Ising model on the ABC-stacked triangular lattice: how to share the energy among clusters

The infinite ABC-stacked triangular lattice consists of the integer points (x, y, z) with x − y ≡ z mod 3, with metric R² = x² + xy + y² + 4z². Each site has a spin σ = ±1, and H = Σ J σᵢσⱼ − Σ h σᵢ, counting each pair once, with couplings labelled by symmetry class.

class | R² | example | pairs per site
1 | 3 | (0,0,0) to (1,1,0) | 3
2 | 5 | (0,0,0) to (1,0,1) | 3
4 | 9 | (0,0,0) to (3,0,0) | 3

Bound the ground-state energy per site, E₀, for (J₁, J₂, J₄, h) = (4, 1, 2, 5), (−3, 3, 3, 17) and (4, −1, 3, 21).

With spatial averages M = ⟨σ⟩ and C = ⟨σᵢσⱼ⟩, the energy per site is E = 3J₁C₁ + 3J₂C₂ + 3J₄C₄ − hM. If a cluster's energy ε averages to E over its symmetry images, then E₀ ≥ min ε. Equal shares divide each coefficient by the number of such terms in the cluster. Optimized shares, from a linear program, move weight between terms that are congruent under the lattice's symmetries. Consistent marginals also allow differences of congruent products that are not in H, which average to zero too. Every bound is checked exactly on all states. The clusters need not be nested, and a site's letter also stands for its value.

sites | cluster | terms in M, C₁, C₂, C₄ | states up to symmetry
7 | a (1,−2,0), b (2,−1,0), c (0,0,0), d (3,0,0), e (1,1,0), f (−1,2,0), g (1,0,1) | 7, 9, 3, 3 | 40
8 | a (0,1,−1), b (−1,−1,0), c (2,−1,0), d (0,0,0), e (1,1,0), f (−1,2,0), g (2,2,0), k (1,0,1) | 8, 7, 6, 5 | 100
10 | a (2,−1,0), b (0,0,0), c (3,0,0), d (1,1,0), e (−1,2,0), f (2,2,0), g (0,3,0), k (1,0,1), l (2,1,1), m (0,2,1) | 10, 15, 9, 6 | 208
13 | a (2,0,−1), b (0,1,−1), c (1,2,−1), d (2,−1,0), e (0,0,0), f (3,0,0), g (1,1,0), k (−1,2,0), l (2,2,0), m (0,3,0), o (1,0,1), p (2,1,1), r (0,2,1) | 13, 18, 18, 6 | 828

The 7-site cluster can be checked by hand. The table below lists its states up to symmetry, with their sums of the terms in M, C₁, C₂, C₄, and their energies.
For (4, 1, 2, 5), equal shares for (M, C₁, C₂, C₄) are (−5/7, 4/3, 1, 2), which gives ε₁ ≥ −96/7. Adding −(2/7)g + (1/3)(a + d + f) − (5/21)(b + c + e) − (37/84)(ab + ac + bd + cf + de + ef) + (37/42)(bc + be + ce) − (5/42)(abc + bde + cef) + (5/14)bce, which averages to 0, gives ε₁′ ≥ −54/7.
For (−3, 3, 3, 17), equal shares are (−17/7, −1, 3, 3), which gives ε₂ ≥ −148/7. Adding −(226/77)g + (709/462)(a + d + f) − (257/462)(b + c + e) + (1/44)(ab + ac + bd + cf + de + ef) − (1/22)(bc + be + ce) − (5/33)(abc + bde + cef) + (5/11)bce, which averages to 0, gives ε₂′ ≥ −168/11.
For (4, −1, 3, 21), equal shares are (−3, 4/3, −1, 3), which gives ε₃ ≥ −19. Adding (15/7)g − (5/7)(b + c + e) − (23/42)(ab + ac + bd + cf + de + ef) + (23/21)(bc + be + ce), which averages to 0, gives ε₃′ ≥ −87/7.

abcdefg | sums of its terms | 21ε₁ | 21ε₁′ | 7ε₂ | 33ε₂′ | 3ε₃ | 7ε₃′
+++++++ | 7, 9, 3, 3 | 336 | 336 | −56 | −264 | −9 | −21
++++++− | 5, 9, −3, 3 | 240 | 252 | −148 | −504 | 27 | 33
+++++−+ | 5, 5, 3, 1 | 170 | 198 | −36 | −264 | −25 | −43
+++++−− | 3, 5, −3, 1 | 74 | 114 | −128 | −504 | 11 | 11
++++−++ | 5, 1, 1, 1 | 16 | −16 | −50 | −206 | −35 | −87
++++−+− | 3, 1, −1, 1 | 4 | −16 | −58 | −50 | −11 | −61
++++−−+ | 3, 1, 1, −1 | −38 | −89 | −58 | −355 | −35 | −87
++++−−− | 1, 1, −1, −1 | −50 | −89 | −66 | −199 | −11 | −61
+++−+−+ | 3, 1, 3, −1 | 4 | 60 | −16 | −264 | −41 | −65
+++−+−− | 1, 1, −3, −1 | −92 | −24 | −108 | −504 | −5 | −11
+++−−−+ | 1, 1, 1, −3 | −92 | −162 | −66 | −504 | −35 | −87
+++−−−− | −1, 1, −1, −3 | −104 | −162 | −74 | −348 | −11 | −61
++−+−++ | 3, −3, −1, −1 | −192 | −162 | −72 | −246 | −45 | −85
++−+−+− | 1, −3, 1, −1 | −120 | −78 | 4 | 306 | −33 | −87
++−+−−+ | 1, 1, −1, −3 | −134 | −150 | −108 | −504 | −29 | −63
++−+−−− | −1, 1, 1, −3 | −62 | −66 | −32 | 48 | −17 | −65
++−−+++ | 3, −3, 1, 3 | 18 | 14 | 54 | 190 | −15 | −25
++−−++− | 1, −3, −1, 3 | 6 | 14 | 46 | 346 | 9 | 1
++−−+−+ | 1, −3, 1, 1 | −36 | −59 | 46 | 41 | −15 | −25
++−−+−− | −1, −3, −1, 1 | −48 | −59 | 38 | 197 | 9 | 1
++−−−++ | 1, −3, −1, 1 | −78 | −67 | 4 | 1 | −9 | −1
++−−−+− | −1, −3, 1, 1 | −6 | 17 | 80 | 553 | 3 | −3
++−−−−+ | −1, 1, −1, −1 | −20 | −55 | −32 | −257 | 7 | 21
++−−−−− | −3, 1, 1, −1 | 52 | 29 | 44 | 295 | 19 | 19
+−−+−++ | 1, −3, −3, −3 | −288 | −162 | −122 | −504 | −39 | −15
+−−+−+− | −1, −3, 3, −3 | −132 | 6 | 38 | 444 | −39 | −45
+−−+−−+ | −1, 1, −3, −1 | −62 | 18 | −74 | −366 | 13 | 91
+−−+−−− | −3, 1, 3, −1 | 94 | 186 | 86 | 582 | 13 | 61
+−−−+−+ | −1, −3, −1, 3 | 36 | 28 | 80 | 248 | 27 | 83
+−−−+−− | −3, −3, 1, 3 | 108 | 112 | 156 | 800 | 39 | 81
+−−−−−+ | −3, 5, −3, 1 | 164 | 198 | −26 | −228 | 65 | 197
+−−−−−− | −5, 5, 3, 1 | 320 | 366 | 134 | 720 | 65 | 167
−++−+−+ | 1, −3, 3, −3 | −162 | −78 | 4 | −264 | −57 | −87
−++−+−− | −1, −3, −3, −3 | −258 | −162 | −88 | −504 | −21 | −33
−++−−−+ | −1, −3, 1, −1 | −90 | −132 | 38 | −108 | −15 | −25
−++−−−− | −3, −3, −1, −1 | −102 | −132 | 30 | 48 | 9 | 1
−+−−−−+ | −3, 1, −1, 1 | 94 | 40 | 44 | −10 | 43 | 105
−+−−−−− | −5, 1, 1, 1 | 166 | 124 | 120 | 542 | 55 | 103
−−−−−−+ | −5, 9, −3, 3 | 390 | 378 | 22 | −90 | 117 | 303
−−−−−−− | −7, 9, 3, 3 | 546 | 546 | 182 | 858 | 117 | 273

For (4, 1, 2, 5), take σ = −1 only where y ≡ 0 mod 2 (2-site cell). Its moments (M, C₁, C₂, C₄) are (0, −1/3, −1/3, −1/3), so E₀ ≤ −7. The table gives a lowest state of each cluster under equal shares, and its lower bounds. Gaps, in brackets, are relative to the ordering energy (a uniformly random configuration’s energy minus this one’s), 7. An entry “same” repeats the bound to its left.

sites | lowest state | equal | optimized | marginals
7 | +−−+−++ | −96/7 (96%) | −86/11 (12%) | −54/7 (10%)
8 | +++−+−−+ | −1063/140 (8.5%) | −7 | same
10 | ++−−−++−++ | −8 (14%) | −7 | same
13 | ++−++−−−++−++ | −106/13 (16%) | −7 | same

So E₀ = −7. On 7 sites equal shares pick +−−+−++, which, averaged over the cluster's symmetries, gives ⟨bc⟩ = 1 but ⟨ab⟩ = −1, although these are congruent. On 7 sites optimized shares still allow +++−−−− (3/11), ++−+−++ (3/11), ++−+−−+ (3/11) and −++−+−− (2/11), which give ⟨bce⟩ = 5/11 but ⟨abc⟩ = −3/11.

For (−3, 3, 3, 17), take σ = −1 only where x − 2y + z ≡ 0, 1 mod 5 (5-site cell). Its moments are (1/5, 7/15, −3/5, −1/15), so E₀ ≤ −68/5. Gaps, in brackets, are relative to the ordering energy, 68/5.

sites | lowest state | equal | optimized | marginals
7 | ++++++− | −148/7 (55%) | −16 (18%) | −168/11 (12%)
8 | ++−−−−++ | −639/35 (34%) | −68/5 | same
10 | +++++++−−− | −79/5 (16%) | −14 (2.9%) | −68/5
13 | +++++−−−−−+++ | −220/13 (24%) | −68/5 | same

So E₀ = −68/5. On 7 sites equal shares pick ++++++−, which gives ⟨a⟩ = 1 but ⟨g⟩ = −1.

For (4, −1, 3, 21), take σ = −1 only at (0,0,0), with periods (1,0,1), (3,−2,−1), (1,2,−1) (4-site cell). Its moments are (1/2, 0, 1/3, 0), so E₀ ≤ −23/2. Gaps, in brackets, are relative to the ordering energy, 23/2. Consistent marginals gain nothing over optimized shares on these clusters.

sites | lowest state | equal | optimized
7 | −++−+−+ | −19 (65%) | −87/7 (8.1%)
8 | ++−++−++ | −1303/70 (62%) | −23/2
10 | ++−+−+++++ | −223/15 (29%) | −23/2
13 | +++++−+−+++++ | −593/39 (32%) | −23/2

So E₀ = −23/2.

The linear programs for the two largest clusters took 0.1 s on 10 sites and 0.3 s on 13 sites.